O(2) quantum rotors on the plaquette square lattice

Each site of the infinite plaquette square lattice (disjoint 2×2 plaquettes, joined by link bonds) has a unit vector n with 2 components, whose squared angular momentum L² has levels l². A site has 2 plaquette bonds and 2 link bonds.
H = ½ Σ L_i² − 0.2 Σ_plaquette n_i·n_j − 0.05 Σ_link n_i·n_j.
Bound the ground-state energy per site, e.

Bounds are rounded outwards (lower ones down, upper ones up). Gaps come from the printed bounds.

Write the coupling as −¼n·γn, where the matrix γ has 0.4 on plaquette bonds and 0.1 on link bonds. Then −1 ≤ γ ≤ 1, and dropping L² gives e ≥ −1/4. Next give each bond the share |γ_ij| of its ends' kinetic energy. Its ground state is rotation invariant, and there it is |γ_ij| times the pendulum L² − ½ cos θ, with cos θ = n_i·n_j, which is tridiagonal on the zonal harmonics C_l, since cos θ C_l = ½(C_(l+1) + C_|l−1|). Its off-diagonal entries are negative, so putting any positive numbers in place of the C_l bounds it by the least ratio of a row's value to its C_l. Successive ratios C_l/C_(l−1) = 0.228, 0.0647, 1, 1, … give at least −0.114. The shares add up to ½ per site, so e ≥ −0.057.

Completing a square gives L_i² ≥ div F_i − F_i² for any tangent field F_i. For a matrix B = b(γ), let F_i be the part of (Bn)_i tangent to the sphere, and s = n_i·(Bn)_i. Then L_i² ≥ B_ii − s + s² − (Bn)_i², and s² − s ≥ −1/4. What is left of H is a quadratic form in unit vectors, which its extreme eigenvalue bounds, so
e ≥ ½ tr b − 1/8 − ½ max(b² + ½γ),
with the trace taken per site and the maximum over −1 ≤ γ ≤ 1. Closed walks, with steps u = 0.4 and v = 0.1, give tr γ² = 2u² + 2v² = 0.34, tr γ⁴ = 8u⁴ + 20u²v² + 8v⁴ = 0.2376 and tr γ⁶ = 32u⁶ + 168u⁴v² + 168u²v⁴ + 32v⁶ = 0.1768, while tr γ = tr γ³ = tr γ⁵ = 0.
b = 0.69 − 0.362γ has tr b = 0.69 and b² + ½γ = 0.4761 + 0.00044γ + 0.131044γ² ≤ 0.6076, so e ≥ −0.084.
b = 0.735 − 0.38γ − 0.128γ² has tr b = 0.69148 and b² + ½γ = 0.540225 − 0.0586γ − 0.04376γ² + 0.09728γ³ + 0.016384γ⁴ ≤ 0.5516, so e ≥ −0.056.
b = 0.731 − 0.342γ − 0.13γ² − 0.074γ³ has tr b = 0.6868 and b² + ½γ = 0.534361 − 0.000004γ − 0.073096γ² − 0.019268γ³ + 0.067516γ⁴ + 0.01924γ⁵ + 0.005476γ⁶ ≤ 0.5344, so e ≥ −0.049.
The spherical model's b = √(0.5 − ½γ) has tr b ≥ 0.6639 by Gauss quadrature, so e ≥ −0.044, which is the spin-wave energy less 1/8.

From above, independent rotors with |ψ|² = exp(κ cos θ) have ⟨cos θ⟩ = m(κ) = I₁(κ)/I₀(κ) and energy (1/8)κm − ¼m². No κ that was tried goes below 0. Let h = ½γn. The Jastrow state |ψ|² = exp(½β Σ n·h) has, by parts, the energy ((1/8)β − ½)⟨n·h⟩. Take β = 1.8. Given the neighbours, n·h has the mean |h|m(β|h|). As m(x)/x falls, |h| ≤ 1/2, and ⟨h²⟩ ≥ 0.085 by Griffiths' inequality, ⟨n·h⟩ ≥ 0.17m(0.9) ≥ 0.06967, and e ≤ −0.019.

The table collects the lower bounds, by the degree of b. Gaps to −0.019 are relative to the best trial state's |e|, 0.019.
method | e ≥ | gap | seconds
single bonds | −0.057 | 200% | –
degree 1 | −0.084 | 342% | 0.004
degree 2 | −0.056 | 195% | 0.01
degree 3 | −0.049 | 158% | 0.008
degree 5 | −0.046 | 142% | 0.02
degree 8 | −0.044 | 132% | 0.03
square root | −0.044 | 132% | 0.07
So −0.044 ≤ e ≤ −0.019. Second-order perturbation theory gives −(0.04 + 0.0025)/2 ≈ −0.021, which isn't excluded. Spin waves give −1/4 + 1/2 × 0.664 ≈ 0.08, above a trial state.

With the coupling scaled, and the better lower bound's gap relative to the size of the upper bound:
factor | e ≥ (bonds) | e ≥ (square root) | e ≤ | state | gap
1/8 | −0.00098 | −0.00067 | −0.00033 | Jastrow | 103%
1/4 | −0.00389 | −0.00268 | −0.00131 | Jastrow | 105%
1/2 | −0.0153 | −0.0109 | −0.0051 | Jastrow | 114%
2 | −0.190 | −0.156 | −0.070 | product | 123%
4 | −0.536 | −0.462 | −0.352 | product | 31%
16 | −3.035 | −2.798 | −2.647 | product | 5.7%